The vertical singlet–triplet gap of cinnoline, by partitioning

Cinnoline, C₈H₆N₂, has the SMILES c1ccc2nnccc2c1, whose order numbers its heavy atoms. It is held planar, with these (y, z) in Å: C1 (−0.40, −2.16), C2 (1.02, −2.07), C3 (1.64, −0.85), C4 (0.87, 0.34), N5 (1.54, 1.54), N6 (0.87, 2.66), C7 (−0.49, 2.64), C8 (−1.24, 1.49), C9 (−0.56, 0.26), C10 (−1.17, −1.02). Hydrogens lie on the outer bisectors, with C–H = 1.09 Å. Ĥ is the Coulomb Hamiltonian of 8 of its 10 valence π electrons (60 electrons in all are frozen) in 8 orbitals: π₂² π₃² π₄² π₅² of Hartree–Fock (RHF) in 6-31G, and the lowest 4 of the 5 virtual π combinations closest to the STO-3G space. Its rounded integrals define a finite-basis problem, not the continuum one. Energies are in mEh, with totals counted from E(RHF) = −415.121 Eh. The Fock levels are π₂ −497 (18% each on C1 and N6), π₃ −431 (28% on C8), π₄ −360, π₅ −325, π₆ 118 (24% on N5), π₇ 172 (22% on C7), π₈ 253 (23% on C10) and π₉ 334. Percentages are uncertified weights of orbitals on atoms and, below, of vectors in excitations i → a of the RHF determinant (only the largest are listed). The active orbitals are then relaxed to minimize the mean energy of the two states below (CASSCF), and keep their names.

Bound G = E(triplet) − E(singlet) between the lowest states of each spin in these orbitals (labels in Cs), from growing sets of perturbatively selected configurations. Bounds are rounded outwards. Widths are taken from the printed bounds; other table entries, intermediate steps and diagnostics use unrounded values.

As an exception, the bounds on G come from the printed bounds on the two energies. The Ritz bound U is rounded up.

Each set starts from the heaviest configuration in its spin's lowest state, as found by an untimed diagonalization. The kept configurations give a Ritz bound U, with residual r. Replacing Ĥ's block among the others by anything smaller gives a lower bound, as a small Schur complement. Two choices are a flat floor q, and a scaled diagonal U + κ(D − U), with D each configuration's mean energy. The best q and κ are found from that whole block, and proved by Cholesky factorizations. For small r, the scaled bound is usually about U − e₂/κ, where e₂ = Σr²/(D − U) is the second-order correction.

The singlet (1764 ¹A′ states) starts from RHF's occupations. Its largest second-order terms are 11.6 (π₄ π₅ → π₆ π₇), 6.16 (π₃ π₅ → π₆ π₈) and 5.23 (π₄² → π₇²). With a residual norm of 247.14 and q = 98, the flat bound is 49.82 − √(48.18² + 247.14²) ≈ −202.0.
kept | ms | U | ‖r‖ | q | flat bound | e₂ | κ | scaled bound | state that limits κ
1 | 1800 | 1.7 | 247 | 98 | −202.0 | 86.7 | 0.21 | −180.9 | 21% π₄ → π₆
7 | 1700 | −24.1 | 222 | 100 | −197.7 | 60.1 | 0.26 | −165.8 | 22% π₅ → π₇
28 | 1500 | −56.2 | 163 | 108 | −169.7 | 27.7 | 0.32 | −131.6 | 23% π₅ → π₇
110 | 1500 | −81.3 | 106 | 166 | −138.2 | 8.97 | 0.48 | −102.8 | 13% π₅ → π₇
312 | 1600 | −89.2 | 62.7 | 267 | −104.3 | 2.61 | 0.56 | −94.5 | 3.9% π₄ → π₈
794 | 2900 | −91.89 | 28.5 | 298 | −94.65 | 0.479 | 0.66 | −92.69 | 5.2% π₂ π₃ π₄ → π₆ π₇²
With 312 kept, the scaled bound is 2.1 under the uncertified −92.435, and the flat one 12. Plain U − e₂ is no bound: with 1 kept it gives −85.0, above that −92.435.

The triplet (2352 ³A′ states) starts from π₅ → π₆. Left outside is a state that is 53% π₄ → π₆, too low for a useful κ. With a residual norm of 240.26 and q = 86, the flat bound is 120.43 − √(34.43² + 240.26²) ≈ −122.3.
kept | ms | U | ‖r‖ | q | flat bound | e₂ | κ | scaled bound | state that limits κ
1 | 2500 | 154.9 | 240 | 86 | −122.3 | – | – | – | 53% π₄ → π₆
9 | 2100 | 124.7 | 232 | 104 | −127.1 | – | – | – | 74% π₄ → π₆
33 | 4200 | 89.6 | 194 | 109 | −113.2 | 46.4 | 0.09 | −83.8 | 73% π₄ → π₆
138 | 4900 | 54.2 | 136 | 201 | −53.8 | 18.9 | 0.35 | −3.9 | 25% π₅ → π₉
399 | 4700 | 38.3 | 95.8 | 410 | 8.2 | 7.52 | 0.51 | 21.2 | 3.5% π₂ π₄ π₅² → π₆² π₇²
1060 | 8000 | 30.6 | 47.2 | 439 | 23.9 | 1.47 | 0.63 | 28.0 | 4.7% π₂ π₄ π₅² → π₆² π₇²
With 399 kept, the scaled bound is 7.7 under the uncertified 28.877, and the flat one 21. Plain U − e₂ is no bound: with 33 kept it gives 43.2, above that 28.877. Ignoring the signs outside the kept 399, as Gershgorin's discs do, would cut κ from 0.51 to −1.31.

Row by row, with the better lower bound, G lies in [−124.0, 335.8], [−103.0, 290.5], [−27.6, 221.2], [77.4, 157.0], [110.4, 132.8] and [119.89, 123.29]. The last is [3.262, 3.355] eV, with a width of 2.8% of the uncertified |G| = 121.3 mEh. In this space the singlet is lower, as row 4 is the first to show.